The order of the levels of the exponential well

In the continuum in three dimensions, H = −∇² + V(r) (ħ = 1, mass ½), with V(r) = −25e^(−r). A level's label starts with its number of radial nodes plus one. In what order do the lowest levels come, and how short a proof does each step have?

Bounds are rounded outwards (lower ones down, upper ones up), and each staircase's heights away from the curve that it bounds, sometimes with an extra margin. Gaps between levels come from the printed numbers.

At a fixed energy ε, the reduced radial function obeys w″ = Qw, with Q = ℓ(ℓ + 1)/r² + (V − ε). By Sturm's theorem its zeros count the sector's levels below ε, and raising Q can only remove zeros. So a staircase above Q can prove that one level is below ε, and a staircase below Q that the next is above. The table lists consecutive levels from a validated integration, with the running number of states, not counting spin. It then gives the gap to the next level, between the middles of their intervals and relative to the lower one's binding energy, a separating ε, and the fewest steps found for the two staircases, with at most 60 each and round radii.

level | E between | states | gap | ε | steps
1s | −9.167 and −9.166 | 1 | 53% | −7 | 5 + 2
1p | −4.327 and −4.326 | 4 | 42% | −3.4 | 10 + 10
2s | −2.531 and −2.530 | 5 | 49% | −1.9 | 13 + 5
1d | −1.288 and −1.287 | 10 | 48% | −1 | 16 + 15
2p | −0.6680 and −0.6679 | 13 | 71% | −0.4 | 21 + 25
3s | −0.1950 and −0.1949 | 14 | – | – | –

Three of these pairs of staircases are written out below. On a step of height ±k², let a be k times its length. Then y = w′/w becomes k(y + k tanh a)/(k + y tanh a) for +k², and k(y − k tan a)/(k + y tan a) for −k². w starts at zero, and the last step adds a zero if it's entered with y < −k. A wall is an infinitely high step, which starts w at zero or ends the count. Each row gives the radius where a step ends, its height (proved in interval arithmetic), a, the new y and the zeros so far. The proof itself uses unrounded a and y.

For 1p < −3.4, Q = 2/r² + 3.4 − 25e^(−r), and a staircase above Q must give at least one zero:
r | height | a | y | zeros
0.15 | wall | – | ∞ | 0
0.275 | 70.78 | 1.052 | 10.75 | 0
0.39 | 10.86 | 0.3790 | 5.478 | 0
0.52 | −0.37 | 0.07908 | 3.169 | 0
0.95 | −4.05 | 0.8654 | 0.2827 | 0
1.15 | −3 | 0.3464 | −0.3234 | 0
1.4 | −1.74 | 0.3298 | −0.8459 | 0
1.7 | −0.47 | 0.2057 | −1.332 | 0
2.25 | 1.17 | 0.5949 | −2.198 | 0
∞ | 3.43 | – | k ≈ 1.852 | 1

For 2s > −3.4, Q = 3.4 − 25e^(−r), and a staircase below Q must give at most one zero:
r | height | a | y | zeros
0.21 | −21.7 | 0.9782 | 3.136 | 0
0.38 | −16.9 | 0.6989 | −0.1940 | 0
0.91 | −13.7 | 1.962 | 7.795 | 1
1.15 | −6.7 | 0.6212 | 1.883 | 1
1.35 | −4.6 | 0.4290 | 0.6438 | 1
1.5 | −3.1 | 0.2641 | 0.1526 | 1
1.7 | −2.2 | 0.2966 | −0.2916 | 1
1.95 | −1.2 | 0.2739 | −0.6478 | 1
2.35 | −0.2 | 0.1789 | −0.9873 | 1
∞ | 1 | – | k ≈ 1.000 | 1

For 2s < −1.9, Q = 1.9 − 25e^(−r), and a staircase above Q must give at least two zeros:
r | height | a | y | zeros
0.29 | −16.8 | 1.189 | 1.647 | 0
0.42 | −14.5 | 0.4950 | −0.3311 | 0
0.55 | −12.5 | 0.4596 | −2.182 | 0
0.74 | −10 | 0.6008 | −8.253 | 0
1.3 | −4.9 | 1.240 | 1.493 | 1
1.55 | −3.4 | 0.4610 | 0.4114 | 1
1.7 | −2.6 | 0.2419 | 0.01277 | 1
1.85 | −2 | 0.2121 | −0.2912 | 1
2.05 | −1.3 | 0.2280 | −0.5909 | 1
2.3 | −0.6 | 0.1936 | −0.8734 | 1
2.6 | 0.1 | 0.09487 | −1.142 | 1
3.3 | 1 | 0.7000 | −1.734 | 1
∞ | 2 | – | k ≈ 1.414 | 2

For 1d > −1.9, Q = 6/r² + 1.9 − 25e^(−r), and a staircase below Q must give no zeros:
r | height | a | y | zeros
0.57 | 6.22 | 1.422 | 2.802 | 0
1.65 | −1.48 | 1.314 | −0.1871 | 0
2.05 | −0.7 | 0.3347 | −0.5184 | 0
2.7 | 0.1 | 0.2055 | −0.6804 | 0
∞ | 1.04 | – | k ≈ 1.020 | 0

For 1d < −1, Q = 6/r² + 1 − 25e^(−r), and a staircase above Q must give at least one zero:
r | height | a | y | zeros
0.29 | wall | – | ∞ | 0
0.46 | 53.64 | 1.245 | 8.648 | 0
0.59 | 13.58 | 0.4791 | 5.031 | 0
0.71 | 4.38 | 0.2511 | 3.485 | 0
0.83 | 0.62 | 0.09449 | 2.512 | 0
0.97 | −1.19 | 0.1527 | 1.731 | 0
1.4 | −2.1 | 0.6231 | 0.3709 | 0
1.55 | −1.8 | 0.2012 | 0.09196 | 0
1.7 | −1.49 | 0.1831 | −0.1322 | 0
1.85 | −1.17 | 0.1622 | −0.3156 | 0
2.05 | −0.79 | 0.1778 | −0.5077 | 0
2.3 | −0.37 | 0.1521 | −0.6890 | 0
2.65 | 0.09 | 0.1050 | −0.8656 | 0
3.1 | 0.5 | 0.3182 | −1.040 | 0
4.5 | 1.02 | 1.414 | −1.669 | 0
∞ | 1.11 | – | k ≈ 1.054 | 1

For 2p > −1, Q = 2/r² + 1 − 25e^(−r), and a staircase below Q must give at most one zero:
r | height | a | y | zeros
0.19 | 35.72 | 1.136 | 7.352 | 0
0.3 | 4.7 | 0.2385 | 4.382 | 0
0.42 | −4.09 | 0.2427 | 2.526 | 0
1.4 | −7.35 | 2.657 | 7.763 | 1
1.65 | −4.15 | 0.5093 | 2.118 | 1
1.85 | −3.07 | 0.3504 | 1.025 | 1
2 | −2.35 | 0.2299 | 0.5759 | 1
2.15 | −1.89 | 0.2062 | 0.2651 | 1
2.3 | −1.48 | 0.1825 | 0.03900 | 1
2.5 | −1.13 | 0.2126 | −0.1890 | 1
2.7 | −0.74 | 0.1720 | −0.3519 | 1
2.95 | −0.41 | 0.1601 | −0.4996 | 1
3.3 | −0.08 | 0.09899 | −0.6400 | 1
3.9 | 0.26 | 0.3059 | −0.7786 | 1
∞ | 0.62 | – | k ≈ 0.7874 | 1